Casimir inequalities for a spin-(3/2, ½, ½) Heisenberg strip with three sites, one square and two pentagons per cell

Each cell n ∈ ℤ has spins aₙ, bₙ and cₙ of lengths 3/2, ½ and ½ (ħ = 1), and

H = Σₙ [2 aₙ·cₙ + aₙ·aₙ₊₁ + aₙ·bₙ₊₁ + bₙ·cₙ₊₁ + cₙ·aₙ₊₂].

Bound the ground-state energy per cell, e, in exact rationals by adding angular momenta.

Bounds and percentage ranges are rounded outwards (lower ends down, upper ends up), but a fraction's decimal after ≈ is rounded to the nearest. The gap and percentages come from the printed bounds.

Averaged over n, let x = ⟨aₙ·cₙ⟩, y = ⟨aₙ·aₙ₊₁⟩, z = ⟨aₙ·bₙ₊₁⟩, u = ⟨bₙ·cₙ₊₁⟩ and v = ⟨cₙ·aₙ₊₂⟩, so that e = 2x + y + z + u + v. A block here is two groups of spins, with one coupling inside each and one between them. The pairs in a group of total length A add up to [A(A + 1) − Σs(s + 1)]/2, and groups of lengths A ≥ B have a scalar product in [−B(A + 1), AB]. A block's lowest level is a linear inequality on the means, and a linear program combines these.

Single bonds give x ≥ −5/4, y ≥ −15/4, z ≥ −5/4, u ≥ −3/4 and v ≥ −5/4, so e ≥ −5/2 − 15/4 − 5/4 − 3/4 − 5/4 = −19/2 = −9.5.

Blocks of three spins:
- c₂·(b₁ + a₂) ≥ −½×(2 + 1), so x + u ≥ −3/2 (the last optimum had −2).
- c₁·(a₁ + a₃) ≥ −½×(3 + 1), so x + v ≥ −2 (was −5/2).
- a₂·(a₁ + a₃) ≥ −3/2×(3 + 1), so y ≥ −3 (was −15/4).
Then e = (x + u) + (x + v) + y + z ≥ −3/2 − 2 − 3 − 5/4 = −31/4 = −7.75. An optimal point is x = −5/4, y = −3, z = −5/4, u = −1/4, v = −3/4.

Blocks of four spins:
- a₂·(a₁ + a₃ + b₃) ≥ −3/2×(7/2 + 1), so 2y + z ≥ −27/4 (was −29/4).
Then e = (x + u) + (x + v) + (1/2)(2y + z) + (1/2)z ≥ −3/2 − 2 − 27/8 − 5/8 = −15/2 = −7.5. An optimal point is x = −5/4, y = −11/4, z = −5/4, u = −1/4, v = −3/4.

Blocks of up to five spins:
- a₂·(a₁ + c₂ + a₃ + b₃) ≥ −3/2×(4 + 1), so x + 2y + z ≥ −15/2 (was −8).
- b₂·(a₁ + c₃) ≥ −½×(2 + 1), so z + u ≥ −3/2.
Then e = (1/2)(x + 2y + z) + (1/2)(x + u) + (x + v) + (1/2)(z + u) ≥ −15/4 − 3/4 − 2 − 3/4 = −29/4 = −7.25. An optimal point is x = −5/4, y = −5/2, z = −5/4, u = −1/4, v = −3/4. Such blocks of six gain nothing in x, y, z, u and v alone.

Bring in the uncoupled p = ⟨bₙ·aₙ₊₁⟩ and q = ⟨aₙ·aₙ₊₂⟩, which must cancel in the end:
- a₃·(c₁ + a₂ + c₃ + a₄ + b₄) ≥ −3/2×(9/2 + 1), so x + 2y + z + v ≥ −33/4.
- With b₁ + a₂ of length 1 or 2, 4 c₂·(b₁ + a₂) + b₁·a₂ is at least −4 − 5/4 = −21/4 or −6 + 3/4 = −21/4, so 4x + 4u + p ≥ −21/4.
- With a₁ + a₃ of length 0, 1, 2 or 3, 6 c₁·(a₁ + a₃) + a₁·a₃ is at least 0 − 15/4 = −15/4, −6 − 11/4 = −35/4, −9 − 3/4 = −39/4 or −12 + 9/4 = −39/4, so 6x + 6v + q ≥ −39/4.
- With a₁ + a₃ of length 0, 1, 2 or 3, 2 a₂·(a₁ + a₃) + a₁·a₃ is at least 0 − 15/4 = −15/4, −5 − 11/4 = −31/4, −9 − 3/4 = −39/4 or −12 + 9/4 = −39/4, so 4y + q ≥ −39/4.
- With a₁ + b₂ of length 1 or 2, −4 a₃·(a₁ + b₂) + 3 a₁·b₂ is at least −6 − 15/4 = −39/4 or −12 + 9/4 = −39/4, so 3z − 4p − 4q ≥ −39/4.
Then e = (9/23)(x + 2y + z) + (19/184)(x + 2y + z + v) + (7/46)(4x + 4u + p) + (55/368)(6x + 6v + q) + (1/368)(4y + q) + (9/23)(z + u) + (7/184)(3z − 4p − 4q) ≥ −135/46 − 627/736 − 147/184 − 2145/1472 − 39/1472 − 27/46 − 273/736 = −1293/184 ≈ −7.0272. An optimal point is x = −24/23, y = −495/184, z = −99/92, u = −39/92, v = −3/4, p = 57/92, q = 93/92.

Bring in the uncoupled r = ⟨aₙ·cₙ₊₂⟩, which must cancel in the end:
- With a₁ + b₂ and a₃ + c₃ of lengths (1, 1), (1, 2), (2, 1) or (2, 2), −2 (a₁ + b₂)·(a₃ + c₃) + a₁·b₂ + 2 a₃·c₃ is at least −2 − 5/4 − 5/2 = −23/4, −4 − 5/4 + 3/2 = −15/4, −4 + 3/4 − 5/2 = −23/4 or −8 + 3/4 + 3/2 = −23/4, so 2x + z − 2u − 2p − 2q − 2r ≥ −23/4.
- With b₂ + c₃ of length 0 or 1, 2 a₁·(b₂ + c₃) + 5 b₂·c₃ is at least 0 − 15/4 = −15/4 or −5 + 5/4 = −15/4, so 2z + 5u + 2r ≥ −15/4.
- With a₁ + c₃ of length 1 or 2, 4 b₂·(a₁ + c₃) + a₁·c₃ is at least −4 − 5/4 = −21/4 or −6 + 3/4 = −21/4, so 4z + 4u + r ≥ −21/4.
Then e = (23/98)(x + 2y + z) + (43/196)(x + 2y + z + v) + (15/196)(2x + z − 2u − 2p − 2q − 2r) + (15/98)(4x + 4u + p) + (51/392)(6x + 6v + q) + (9/392)(4y + q) + (1/42)(2z + 5u + 2r) + (31/294)(4z + 4u + r) ≥ −345/196 − 1419/784 − 345/784 − 45/56 − 1989/1568 − 351/1568 − 5/56 − 31/56 = −681/98 ≈ −6.9490. An optimal point is x = −211/196, y = −537/196, z = −185/196, u = −71/196, v = −3/4, p = 99/196, q = 237/196, r = −5/196.

All two-group blocks of up to six among nine consecutive spins (ordered a₁, b₁, c₁, a₂, …), with 24 unknowns, give e ≥ −27/4 = −6.75 from 12 inequalities, a separate certificate that is not printed. The uncoupled p, q and r were picked with hindsight, by trying subsets of the means in this program's certificate.

From above, take products of blocks in which two groups at full length are coupled to their least total spin. The projection theorem gives the moments, and a bond between blocks has their product. Periods of 1, 2 and 3 cells were searched.
- Single spins, repeated every two cells: point a₁, b₁, c₂ up and c₁, a₂, b₂ down. Then x = −3/4, y = −9/4, z = −3/4, u = 1/4 and v = −3/4, so e ≤ −5.
- Pairs: nothing lower was found.
- Up to five spins: nothing lower was found.

Numerically, locally translation-invariant density matrices on 9 spins certify e ≥ −6.340 (2 s for the best cluster tried), and a matrix-product state of bond dimension 32 certifies e ≤ −6.129 (2 s). The gap between the rational bounds −27/4 (from all two-group blocks) and −5 is 1.75, about 29% of |e| ≈ 6.129. By the numerical bounds, the rational lower bound's own error is 23 to 36% of that gap.

The matrix-product state has x = −1.0614, y = −2.3894, z = −1.0171, u = 0.1617, v = −0.7618, p = −0.5590, q = 1.7732 and r = −0.5082 (uncertified). Its excess over −681/98, which includes its own error, is the sum of each inequality's slack times its multiplier:

inequality | slack | multiplier | product
x + 2y + z ≥ −15/2 | 0.6427 | 23/98 | 0.1508
x + 2y + z + v ≥ −33/4 | 0.6309 | 43/196 | 0.1384
2x + z − 2u − 2p − 2q − 2r ≥ −23/4 | 0.8747 | 15/196 | 0.0669
4x + 4u + p ≥ −21/4 | 1.0922 | 15/98 | 0.1672
6x + 6v + q ≥ −39/4 | 0.5840 | 51/392 | 0.0760
4y + q ≥ −39/4 | 1.9656 | 9/392 | 0.0451
2z + 5u + 2r ≥ −15/4 | 1.5079 | 1/42 | 0.0359
4z + 4u + r ≥ −21/4 | 1.3202 | 31/294 | 0.1392

These products, from the rounded means, add up to 0.8195.

With coupling J on the y, z, u and v bonds, e = 2x + Jy + Jz + Ju + Jv. Keep to coupled pairs. Other blocks then matter too:
- c₂·(b₁ + a₂ + a₄) ≥ −½×(7/2 + 1), so x + u + v ≥ −9/4.
- c₂·(b₁ + a₄) ≥ −½×(2 + 1), so u + v ≥ −3/2.
- a₃·(c₁ + a₂ + a₄ + b₄) ≥ −3/2×(4 + 1), so 2y + z + v ≥ −15/2.

J | optimal x, y, z, u, v | e ≥
0 to 2 | −5/4, −5/2, −5/4, −1/4, −3/4 | −5/2 − (19/4)J
2 to 8 | −3/4, −3, −3/4, −3/4, −3/4 | −3/2 − (21/4)J